Handy–Bessis bounds for the potential −0.5/r + r⁴ (three dimensions, ℓ = 2)

A particle in three dimensions has H = ½p² + V(r), with V = −0.5/r + r⁴ and ħ = m = 1. Its angular momentum is ℓ = 2. Bound the lowest level of this sector, E₀.

Bounds, including derived ones, are rounded outwards (lower ones down, upper ones up). Widths and widening factors come from the printed numbers.

The reduced radial function u obeys −0.5u″ + Uu = Eu, with U = 3r⁻² − 0.5r⁻¹ + r⁴, and vanishes at the origin like r³. The lowest state has no node, so μₜ = ∫rᵗ Gu dr, with G = r³, are the moments of a positive measure. For a test function Gh, (H − E)Gh = GR with
  R = −0.5h″ − 3r⁻¹h′ + (r⁴ − 0.5r⁻¹ − E)h.
At E = E₀, ∫GRu dr = 0. Taking h = rᵗ gives
  μₜ₊₄ − Eμₜ − 0.5μₜ₋₁ − 0.5t(t + 5)μₜ₋₂ = 0
With μ₀ = 1, in terms of E, μ₁, μ₋₁, μ₂ and μ₃,
  μ₄ = E + 0.5μ₋₁
  μ₅ = 0.5 + Eμ₁ + 3μ₋₁
  μ₆ = 7 + 0.5μ₁ + Eμ₂
  μ₇ = 12μ₁ + 0.5μ₂ + Eμ₃

Their Hankel matrix must be positive, also when weighted by r⁻¹. For instance,
  μ₂μ₄ − μ₃² = Eμ₂ + 0.5μ₂μ₋₁ − μ₃² ≥ 0
  μ₃μ₅ − μ₄² = −E² + 0.5μ₃ − Eμ₋₁ + Eμ₁μ₃ + 3μ₃μ₋₁ − 0.25μ₋₁² ≥ 0
Where that fails, some h has R > 0, which the integral above forbids at E₀. At E = 4.6,
  h = r² − 4r + 4.14
  h′ = 2r − 4
  h″ = 2
  R = r⁶ − 4r⁵ + 4.14r⁴ − 4.6r² + 17.9r − 24.044 + 9.93r⁻¹
R is positive for r > 0, with minimum 0.26 at r ≈ 0.908. As h > 0 too, the local energy E + R/h exceeds E, and E₀ > 4.6 (Barta).
At E = 9,
  h = r⁴ − 5.6r³ + 9r² − 0.6r − 5.9
  h′ = 4r³ − 16.8r² + 18r − 0.6
  h″ = 12r² − 33.6r + 18
  R = r⁸ − 5.6r⁷ + 9r⁶ − 0.6r⁵ − 14.9r⁴ + 49.9r³ − 96.2r² + 68.1r − 9.6 + 4.75r⁻¹
R is positive for r > 0, with minimum 0.10 at r ≈ 1.56. Here h changes sign at r ≈ 1.78. Kept only where h < 0, so that hR < 0, the test function is a trial state of energy below E, so E₀ < 9.
The table has the best bounds found as more moments are used, each with an exactly checked h. Diagonalization guides the search for E. The interval's width is relative to the first excitation energy in this sector, E₁ − E₀ ≈ 6.16.

moments up to | matrix size | E₀ | width | seconds
r⁴ | 3 | none | — | 0.02
r⁶ | 4 | ≥ 5.1 | — | 0.03
r⁸ | 5 | [5.7, 8.2] | 0.41 | 0.03
r¹⁰ | 6 | [6.15, 6.48] | 0.054 | 0.04
r¹² | 7 | [6.335, 6.393] | 0.0094 | 0.05
r¹⁴ | 8 | [6.342, 6.3545] | 0.0020 | 0.06
r¹⁶ | 9 | [6.35144, 6.3539] | 4.0×10⁻⁴ | 0.07
r²⁰ | 11 | [6.351849, 6.35194] | 1.5×10⁻⁵ | 0.1
r²⁴ | 13 | [6.3518628, 6.3518658] | 4.9×10⁻⁷ | 0.1
r²⁸ | 15 | [6.35186340, 6.35186350] | 1.6×10⁻⁸ | 0.2

With moments up to r¹⁰: leaving out the matrix weighted by r⁻¹ widens the interval to [3.7, 13.0], by a factor of 28. Any positive factor may multiply both the measure and the test function, which changes the recursion. With moments up to r¹⁰, and factors scaled to the diagonalized state's size:

factor | E₀ | width
exp(−1.3r) | [6.29, 6.55] | 0.042
exp(−3r) | [6.20, 6.42] | 0.036
exp(−8r) | [6.13, 7.2] | 0.17
exp(−0.5r²) | [6.334, 6.400] | 0.011
exp(−1.3r²) | [6.3494, 6.367] | 0.0029
exp(−3r²) | [−6.0, 6.9] | 2.1

With the factor exp(−1.3r²),
  R = −0.5h″ + (2.6r − 3r⁻¹)h′ + (r⁴ − 3.38r² + 9.1 − 0.5r⁻¹ − E)h
  μₜ₊₄ − 3.38μₜ₊₂ + [1.3(2t + 7) − E]μₜ − 0.5μₜ₋₁ − 0.5t(t + 5)μₜ₋₂ = 0
At E = 6.24,
  h = r⁴ − 6r³ + 11r² − 7r + 6.5
  h′ = 4r³ − 18r² + 22r − 7
  h″ = 12r² − 36r + 22
  R = r⁸ − 6r⁷ + 7.62r⁶ + 13.28r⁵ − 17.42r⁴ − 40.8r³ + 51.69r² + 28.28r − 54.91 + 17.75r⁻¹
R is positive for r > 0, with minimum 0.051 at r ≈ 1.34. Also h > 0, so E₀ > 6.24.
At E = 6.41,
  h = r⁴ − 3.3r² + 0.8r − 9.6
  h′ = 4r³ − 6.6r + 0.8
  h″ = 12r² − 6.6
  R = r⁸ − 6.68r⁶ + 0.8r⁵ + 14.644r⁴ − 3.204r³ − 11.589r² + 5.882r − 3.124 + 2.4r⁻¹
R is positive for r > 0, with minimum 0.073 at r ≈ 0.913. Here h changes sign at r ≈ 2.21, so E₀ < 6.41.

moments up to | E₀ with this factor | width | seconds
r⁴ | none | — | 0.01
r⁶ | [5.86, 6.74] | 0.14 | 0.03
r⁸ | [6.27, 6.396] | 0.020 | 0.03
r¹⁰ | [6.3494, 6.367] | 0.0029 | 0.04
r¹² | [6.3499, 6.35212] | 3.6×10⁻⁴ | 0.07
r¹⁴ | [6.35179, 6.35206] | 4.4×10⁻⁵ | 0.08
r¹⁶ | [6.351849, 6.351881] | 5.2×10⁻⁶ | 0.09
r²⁰ | [6.35186336, 6.35186389] | 8.6×10⁻⁸ | 0.1

Together, these bounds put E₀ in [6.35186340, 6.35186350].

Let E* be the lowest level for ℓ = 3. With test functions r⁴ exp(−1.3r²) h,
  R = −0.5h″ + (2.6r − 4r⁻¹)h′ + (r⁴ − 3.38r² + 11.7 − 0.5r⁻¹ − E)h
  μₜ₊₄ − 3.38μₜ₊₂ + [1.3(2t + 9) − E]μₜ − 0.5μₜ₋₁ − 0.5t(t + 7)μₜ₋₂ = 0
  μ₄ = −11.7 + E + 0.5μ₋₁ + 3.38μ₂
  μ₅ = 0.5 − 14.3μ₁ + Eμ₁ + 4μ₋₁ + 3.38μ₃
  μ₆ = (−76365 + 8450E + 1250μ₁ + 4225μ₋₁ − 13689μ₂ + 2500Eμ₂)/2500
At E = 8.9,
  h = r⁴ − 6r³ + 11r² − 7.7r + 6.1
  h′ = 4r³ − 18r² + 22r − 7.7
  h″ = 12r² − 36r + 22
  R = r⁸ − 6r⁷ + 7.62r⁶ + 12.58r⁵ − 17.88r⁴ − 38.074r³ + 48.382r² + 42.92r − 78.07 + 27.75r⁻¹
R is positive for r > 0, with minimum 0.045 at r ≈ 1.42. Also h > 0, so E* > 8.9.
At E = 9.3,
  h = r² − 2.3r − 0.2
  h′ = 2r − 2.3
  h″ = 2
  R = r⁶ − 2.3r⁵ − 3.58r⁴ + 7.774r³ + 8.276r² − 12r − 8.33 + 9.3r⁻¹
R is positive for r > 0, with minimum 0.10 at r ≈ 1.06. Here h changes sign at r ≈ 2.38, so E* < 9.3.
Moments up to r²⁰ put E* in [8.97626715, 8.97626768], and E* − E₀ in [2.62440365, 2.62440428].